Six s and d bosons between the U(5), O(6) and SU(3) limits: the lowest L = 6 level

In the interacting boson model of a nucleus, six bosons occupy one s and five d states. With n_d the number of d bosons, d̃_m = (−1)^m d_(−m) and T_k = [d† × d̃] coupled to rank k,
H = 4 n_d − Q·Q − T₄·T₄, Q = d†s + s†d̃ − 0.8 (√7/2) T₂,
in units of the quadrupole strength. Bound E, the lowest energy with angular momentum L = 6.

Bounds are rounded outwards (lower ones down, upper ones up), and gaps come from the printed numbers. In the pair matrices, diagonal elements are rounded down, and the others away from zero.

Q = 0.2 Q′ + 0.8 Q″ mixes generators of O(6) and SU(3), so Q·Q = 0.2 Q′·Q′ + 0.8 Q″·Q″ − 0.28 T₂·T₂. In the labels σ of O(6) and τ of O(5), Q′·Q′ = σ(σ + 4) − τ(τ + 3), while Q″·Q″ = C/2 − 3L(L + 1)/8 with the SU(3) Casimir C = λ² + μ² + λμ + 3λ + 3μ, and T₂·T₂ = [4n_d(n_d + 5) − 4τ(τ + 3) + L(L + 1)]/14. Also T₄·T₄ = 18n_d(n_d + 5)/35 − [3τ(τ + 3) + L(L + 1)]/14. So at L = 6, H = f − 0.2 σ(σ + 4) − 0.4 C, with f = (64/35) n_d − (76/175) n_d² + (117/350) τ(τ + 3) + 16.44, and E is at least the sum of the parts' minima. This L allows τ = 3, 4, 5, 6 with n_d = τ, τ + 2, …, and f is least at n_d = 5, τ = 3. With σ ≤ 6 and C ≤ 12·15 (at λ = 12, μ = 0), E ≥ 726/35 − 12 − 72 ≥ −63.26. The first two parts both conserve τ, and together are tridiagonal in n_d, since σ(σ + 4) = 6·10 − P†P with P = d̃·d̃ − s². At τ = 3 the diagonal is (2316/175, 92/7) and the off-diagonal −0.2·(√132), with no eigenvalue below 10.89. Next, τ = 4 has none below 13.00, τ = 5 none below 16.09 and τ = 6 none below 17.82. So E ≥ 10.89 − 72 ≥ −61.11.

H is also a sum over 15 pairs, once one-body terms are shared among 5 partners. On the pair states (s², d²) of spin 0, (sd, d²) of spin 2 and d² of spin 4, the pair Hamiltonian, rounded so that its lowest eigenvalues can only fall, is [−2, −4.4722; −4.4722, −5.808], [−2.984, 2.9934; 2.9934, −0.5166] and −0.6366, with lowest eigenvalues ≥ −8.7647, −4.988 and −0.6366. So E ≥ 15·(−8.7647) ≥ −131.48. Fixing ⟨L·L⟩ = 42 gives −67.85. That optimum is no state, since its unrounded moments give ⟨|d†s − s†d̃|²⟩ ≈ −22 and ⟨T₃·T₃⟩ ≈ −2.2.

Squares of one-body operators can't be negative, so they can be subtracted from H first, as can any multiple of L·L − 42, which vanishes in this sector. The best choice, rounded, is O₁†·O₁ + 0.46 (L·L − 42), with O₁ = −0.4 d†s + 0.5 s†d̃. The pair matrices become [−1.032, −3.5778; −3.5778, −0.204], [−2.868, 2.9934; 2.9934, 2.3274] and −4.2326, with lowest eigenvalues ≥ −4.2197, −4.2337 and −4.2326. So E ≥ 15·(−4.2337) ≥ −63.51. Unrounded, the bound is −63.43. Reoptimized, it falls to −66.23 without the squares of rank 2, while any other one kind can be left out to these digits.

The lowest L = 6 states of the three symmetry limits, and diagonalization (17 states), give upper bounds. The relaxations' moments are uncertified.
source | bound on E | ⟨n_d⟩ | ⟨n_d²⟩ | ⟨Q·Q⟩ | ⟨T₄·T₄⟩
U(5) vibrator | ≤ −34.76 | 3.00 | 9.00 | 41.28 | 5.49
O(6) γ-soft rotor | ≤ −43.69 | 3.43 | 12.43 | 49.06 | 8.35
SU(3) rotor | ≤ −59.85 | 4.27 | 19.18 | 64.09 | 12.86
diagonalization | ≤ −59.93 | 4.26 | 19.09 | 64.06 | 12.91
with squares (30 ms) | ≥ −63.43 | 4.21 | 21.38 | 64.38 | 15.88
pairs and L·L (20 ms) | ≥ −67.85 | 4.25 | 25.49 | 64.67 | 20.18
So −61.11 ≤ E ≤ −59.93, with the lower bound from the tridiagonal matrices. Relative to the quadrupole energy 64.06, the gaps are 5.2% for the separate Casimirs, 1.8% for the tridiagonal bound, 12% for pairs with ⟨L·L⟩ fixed and 5.5% with squares. Those last two fix only the mean of L·L, and mixing 7/26 of the true L = 12 level into the L = 0 one meets that at the energy (7/26)·(−9.55) + (19/26)·(−80.85) ≈ −61.65, which no positivity condition could exclude.

Two lower bounds and the upper bound, for even L up to 8:
L | tridiagonal | with squares | E ≤
0 | −83.03 | −82.68 | −80.85
2 | −79.27 | −79.93 | −77.75
4 | −72.01 | −73.52 | −70.68
6 | −61.11 | −63.43 | −59.93
8 | −47.26 | −49.63 | −45.83
E(2) − E(0) lies between 1.58 and 4.93, and the ratio [E(4) − E(0)]/[E(2) − E(0)] between 2.16 and 6.44, which excludes a harmonic vibrator's 2.